Lattice gas on the Shastry–Sutherland lattice, with V₁, V₂, V₃ and Y

The infinite Shastry–Sutherland lattice has sites (1,−2), (−2,−1), (2,1), (−1,2), repeated with periods (6,0) and (0,6), with metric R² = x² + y². Each site has an occupation n = 0 or 1, and H = Σ V nᵢnⱼ + Σ Y nᵢnⱼnₖnₗ, counting each pair once, with couplings labelled by symmetry class. Y acts on every image of the square (1,−2), (−2,−1), (2,1), (−1,2) (1/2 per site).

class | R² | example | pairs per site
1 | 8 | (4,−1) to (2,1) | 1/2
2 | 10 | (2,1) to (−1,2) | 2
3 | 20 | (−2,−1) to (2,1) | 1

Bound the least energy per site E₀ at each density θ from 0 to 1, for (V₁, V₂, V₃, Y) = (6, 2, 1, −1), (5, 4, −1, 1), (3, 1, −2, −1), (10, 4, −3, 2) and (4, 1, −1, 1).

With spatial averages θ = ⟨n⟩, P = ⟨nᵢnⱼ⟩ and U = ⟨nᵢnⱼnₖnₗ⟩, the energy per site is E = (1/2)V₁P₁ + 2V₂P₂ + V₃P₃ + (1/2)YU. An inequality that holds in every state of a small cluster can be averaged over all the cluster's symmetry images. That makes it a linear constraint on these moments in any configuration, periodic or not. Below, a, b, c, … are the values on a cluster's sites, in order, and brackets give the classes of their pairs. Coexisting domains of two structures attain the chord between their points (θ, E). Kanamori's method proves a chord to be E₀ by writing E minus the chord as a sum of nonnegative terms.

For (6, 2, 1, −1), E = 3P₁ + 4P₂ + P₃ − (1/2)U. A search of periodic cells suggests these structures, with moments (θ, P₁, P₂, P₃, U):
I: the empty lattice; (0, 0, 0, 0, 0); E = 0
II: particles only where x + y ≡ 2 mod 3 (4-site cell); (1/4, 0, 0, 0, 0); E = 0
III: particles only where y ≡ 1, 5 mod 9 (12-site cell); (1/3, 0, 0, 1/6, 0); E = 1/6
IV: particles only where x ≡ 2 mod 3 (4-site cell); (1/2, 0, 1/4, 0, 0); E = 1
V: vacancies only where y ≡ 1, 5 mod 9 (12-site cell); (2/3, 1/3, 1/3, 1/2, 0); E = 17/6
VI: the full lattice; (1, 1, 1, 1, 1); E = 15/2

On the square a (1,−2), b (−2,−1), c (2,1), d (−1,2) [ad, bc in class 3; abcd in U], ⟨bc(1−d) + abd(1−c) + ad(1−b) + bcd(1−a)⟩ = 2P₃ − 2U, so L₁ = P₃ − U ≥ 0.
Chord I–II is exact, as E = (1/2)L₁ + 3P₁ + 4P₂ + (1/2)P₃ ≥ 0.
On the square a (1,−2), b (−2,−1), c (2,1), d (−1,2), add these lines, whose means follow the arrows:
  −(a + b + c + d) → −4θ
  ab + ac + bd + cd → 4P₂
  ad + bc → 2P₃
  −3abcd → −3U
Over 2⁴ states the least sum is −1, so L₂ = 1 − 4θ + 4P₂ + 2P₃ − 3U ≥ 0.
Chord II–III is exact, as E − (2θ − 1/2) = (1/2)L₂ + 3P₁ + 2P₂ + U ≥ 0.
On (2,1), (−1,2), (1,4) [bc in class 1; ab, ac in 2], the integer N = a+b+c has ⟨N⟩ = 3θ and ⟨N²⟩ = 3θ + 2P₁ + 4P₂, so (N−1)(N−2) ≥ 0 gives L₃ = 1 − 3θ + P₁ + 2P₂ ≥ 0.
Chord III–IV is exact, as E − (5θ − 3/2) = (1/2)L₂ + L₃ + 2P₁ + U ≥ 0.
On (4,−1), (2,1) [in class 1], L₄ = ⟨(1−a)(1−b)⟩ = 1 − 2θ + P₁ ≥ 0.
On the square a (1,−2), b (−2,−1), c (2,1), d (−1,2) [ab, ac, bd, cd in 2; ad, bc in 3; abcd in U], L₅ = ⟨a(1−b)(1−c)(1−d) + (1−a)(1−c)(1−d) + (1−a)(1−b)(1−d) + (1−a)(1−b)(1−c)⟩ = 3 − 8θ + 4P₂ + 2P₃ − U ≥ 0.
Chord IV–V is exact, as E − (11θ − 9/2) = L₃ + 2L₄ + (1/2)L₅ ≥ 0.
On (2,1), (−1,2) [in class 2], L₆ = ⟨(1−a)(1−b)⟩ = 1 − 2θ + P₂ ≥ 0.
Chord V–VI is exact, as E − (14θ − 13/2) = 3L₄ + (1/2)L₅ + 2L₆ ≥ 0.

So at chemical potential μ the ground state has θ = 1/4 for 0 < μ < 2, θ = 1/3 for 2 < μ < 5, θ = 1/2 for 5 < μ < 11 and θ = 2/3 for 11 < μ < 14. A linear program at fixed θ also bounds E₀, starting from the range that the one-site moment leaves each term alone (Fréchet's inequalities). The table gives its bound at the θ of II, III, IV and V as larger clusters are admitted, and the worst gap there, relative to the 31/32 by which IV beats a random arrangement with the same θ, which has E = 63/32.

θ | 1/4 | 1/3 | 1/2 | 2/3 | gap
each term alone (Fréchet) | −1/8 | −1/6 | −1/4 | 7/3 | 129%
plus L on ≤ 3 sites | −1/8 | −1/6 | 3/4 | 7/3 | 52%
plus L on ≤ 4 sites | 0 | 1/6 | 1 | 17/6 | 0

For (5, 4, −1, 1), E = (5/2)P₁ + 8P₂ − P₃ + (1/2)U. The candidates are:
I: θ = 0, E = 0
VII: particles only where x − y ≡ 1, 11 mod 12 (8-site cell); (1/4, 0, 0, 1/4, 0); E = −1/4
III: θ = 1/3, E = −1/6
VIII: particles only where x ≡ 0 mod 2 (4-site cell); (1/2, 1/2, 0, 1/2, 0); E = 3/4
V: θ = 2/3, E = 3
VI: θ = 1, E = 10

On the sites of L₂, add:
  2(a + b + c + d) → 8θ
  −(ab + ac + bd + cd) → −4P₂
  −4(ad + bc) → −8P₃
  4abcd → 4U
Over 2⁴ states the least sum is 0, so L₇ = 2θ − P₂ − 2P₃ + U ≥ 0.
Chord I–VII is exact, as E + θ = (1/2)L₇ + (5/2)P₁ + (17/2)P₂ ≥ 0.
On a (1,−2), b (−4,1), c (2,1), d (−1,2), e (1,4) [de in 1; ac, bd, cd, ce in 2; ad in 3; ab, be in a further class 5, with R² = 34; ae, bc in a further class 6, with R² = 36], N = b+c+2d+e−a has ⟨N⟩ = 4θ and ⟨N²⟩ = 8θ + 4P₁ + 8P₂ − 4P₃, so (N−1)(N−2) ≥ 0 gives L₈ = 1 − 2θ + 2P₁ + 4P₂ − 2P₃ ≥ 0.
Chord VII–III is exact, as E − (θ − 1/2) = (1/2)L₈ + (3/2)P₁ + 6P₂ + (1/2)U ≥ 0.
Chord III–VIII is exact, as E − ((11/2)θ − 2) = (3/2)L₃ + (1/2)L₈ + 3P₂ + (1/2)U ≥ 0.
Chord VIII–V is exact, as E − ((27/2)θ − 6) = (5/2)L₃ + (7/2)L₆ + (1/2)L₇ ≥ 0.
Chord V–VI is exact, as E − (21θ − 11) = (5/2)L₄ + (17/2)L₆ + (1/2)L₇ ≥ 0.
So θ = 1/4 for −1 < μ < 1, θ = 1/3 for 1 < μ < 11/2, θ = 1/2 for 11/2 < μ < 27/2 and θ = 2/3 for 27/2 < μ < 21.

For (3, 1, −2, −1), E = (3/2)P₁ + 2P₂ − 2P₃ − (1/2)U. The candidates are:
I: θ = 0, E = 0
VII: θ = 1/4, E = −1/2
IX: particles only where 3x + y ≡ 1, 11 mod 12 (8-site cell); (1/2, 0, 1/4, 1/2, 1/4); E = −5/8
X: vacancies only where x − y ≡ 1, 11 mod 12 (8-site cell); (3/4, 1/2, 1/2, 3/4, 1/2); E = 0
VI: θ = 1, E = 1

On the sites of L₂, add:
  ab + ac + bd + cd → 4P₂
  −4abcd → −4U
Over 2⁴ states the least sum is 0, so L₉ = P₂ − U ≥ 0.
Chord I–VII is exact, as E + 2θ = L₇ + (3/2)L₉ + (3/2)P₁ + (3/2)P₂ ≥ 0.
Chord VII–IX is exact, as E − (−(1/2)θ − 3/8) = (5/8)L₇ + (3/8)L₈ + (9/8)L₉ + (3/4)P₁ ≥ 0.
On the sites of L₈, N = b+c+2d+e−a has ⟨N⟩ = 4θ and ⟨N²⟩ = 8θ + 4P₁ + 8P₂ − 4P₃, so (N−2)(N−3) ≥ 0 gives L₁₀ = 3 − 6θ + 2P₁ + 4P₂ − 2P₃ ≥ 0.
Chord IX–X is exact, as E − ((5/2)θ − 15/8) = (3/4)L₄ + (5/8)L₇ + (9/8)L₉ + (3/8)L₁₀ ≥ 0.
Chord X–VI is exact, as E − (4θ − 3) = (3/2)L₄ + (3/2)L₆ + L₇ + (3/2)L₉ ≥ 0.
So θ = 1/4 for −2 < μ < −1/2, θ = 1/2 for −1/2 < μ < 5/2 and θ = 3/4 for 5/2 < μ < 4. At θ = 1/2 the linear program's bound, with Fréchet's inequalities always kept, drops from −5/8 to −2/3 without L₉. No other single L matters there.

For (10, 4, −3, 2), E = 5P₁ + 8P₂ − 3P₃ + U. The candidates are:
I: θ = 0, E = 0
VII: θ = 1/4, E = −3/4
III: θ = 1/3, E = −1/2
IX: θ = 1/2, E = 3/4
V: θ = 2/3, E = 17/6
X: θ = 3/4, E = 19/4
VI: θ = 1, E = 11

Chord I–VII is exact, as E + 3θ = (3/2)L₇ + (1/2)L₉ + 5P₁ + 9P₂ ≥ 0.
Chord VII–III is exact, as E − (3θ − 3/2) = (3/2)L₈ + 2P₁ + 2P₂ + U ≥ 0.
On a (1,−2), b (−2,−1), c (−4,1), d (2,1), e (−1,2), f (1,4), add:
  a − (c + e + f) → −2θ
  2bc + ef → 3P₁
  2ce + be + df − ab → 3P₂
  −(ae + bd) → −2P₃
  cf − ac → 0, in class 5
  abde → U
Over 2⁶ states the least sum is −1, so L₁₁ = 1 − 2θ + 3P₁ + 3P₂ − 2P₃ + U ≥ 0.
On the sites of L₁₁, add:
  2a + b − d − 2(c + e + f) → −4θ
  3ef + bc → 4P₁
  3(ce + df) + be + de − ab → 7P₂
  −2(ae + bd) → −4P₃
  2cf − (ac + bf) → 0, in class 5
  cd − af → 0, in class 6
  abde → U
Over 2⁶ states the least sum is −2, so L₁₂ = 2 − 4θ + 4P₁ + 7P₂ − 4P₃ + U ≥ 0.
Chord III–IX is exact, as E − ((15/2)θ − 3) = (3/2)L₃ + (1/2)L₁₁ + (1/2)L₁₂ ≥ 0.
Chord IX–V is exact, as E − ((25/2)θ − 11/2) = (7/2)L₃ + (1/2)L₄ + L₇ + (1/2)L₁₀ ≥ 0.
Chord V–X is exact, as E − (23θ − 25/2) = 4L₄ + (7/3)L₅ + (10/3)L₇ + (1/2)L₁₀ ≥ 0.
Chord X–VI is exact, as E − (25θ − 14) = 5L₄ + 3L₅ + (9/2)L₇ + (1/2)L₉ ≥ 0.
So θ = 1/4 for −3 < μ < 3, θ = 1/3 for 3 < μ < 15/2, θ = 1/2 for 15/2 < μ < 25/2, θ = 2/3 for 25/2 < μ < 23 and θ = 3/4 for 23 < μ < 25. At θ = 1/2 the linear program's bound drops from 3/4 to 15/34 without L₃. No other single L matters there.

For (4, 1, −1, 1), E = 2P₁ + 2P₂ − P₃ + (1/2)U. The candidates are:
I: θ = 0, E = 0
VII: θ = 1/4, E = −1/4
III: θ = 1/3, E = −1/6
IX: θ = 1/2, E = 1/8
V: θ = 2/3, E = 5/6
VI: θ = 1, E = 7/2

Chord I–VII is exact, as E + θ = (1/2)L₇ + 2P₁ + (5/2)P₂ ≥ 0.
Chord VII–III is exact, as E − (θ − 1/2) = (1/2)L₈ + P₁ + (1/2)U ≥ 0.
Chord III–IX is exact, as E − ((7/4)θ − 3/4) = (1/4)L₃ + (1/2)L₁₁ + (1/4)P₁ ≥ 0.
Chord IX–V is exact, as E − ((17/4)θ − 2) = (5/4)L₃ + (3/4)L₄ + (1/2)L₇ ≥ 0.
Chord V–VI is exact, as E − (8θ − 9/2) = 2L₄ + (5/6)L₅ + (4/3)L₇ ≥ 0.
So θ = 1/4 for −1 < μ < 1, θ = 1/3 for 1 < μ < 7/4, θ = 1/2 for 7/4 < μ < 17/4 and θ = 2/3 for 17/4 < μ < 8. At θ = 1/2 the linear program's bound drops from 1/8 to 1/14 without L₃. No other single L matters there.

The searches whose results were kept took 0.3 s.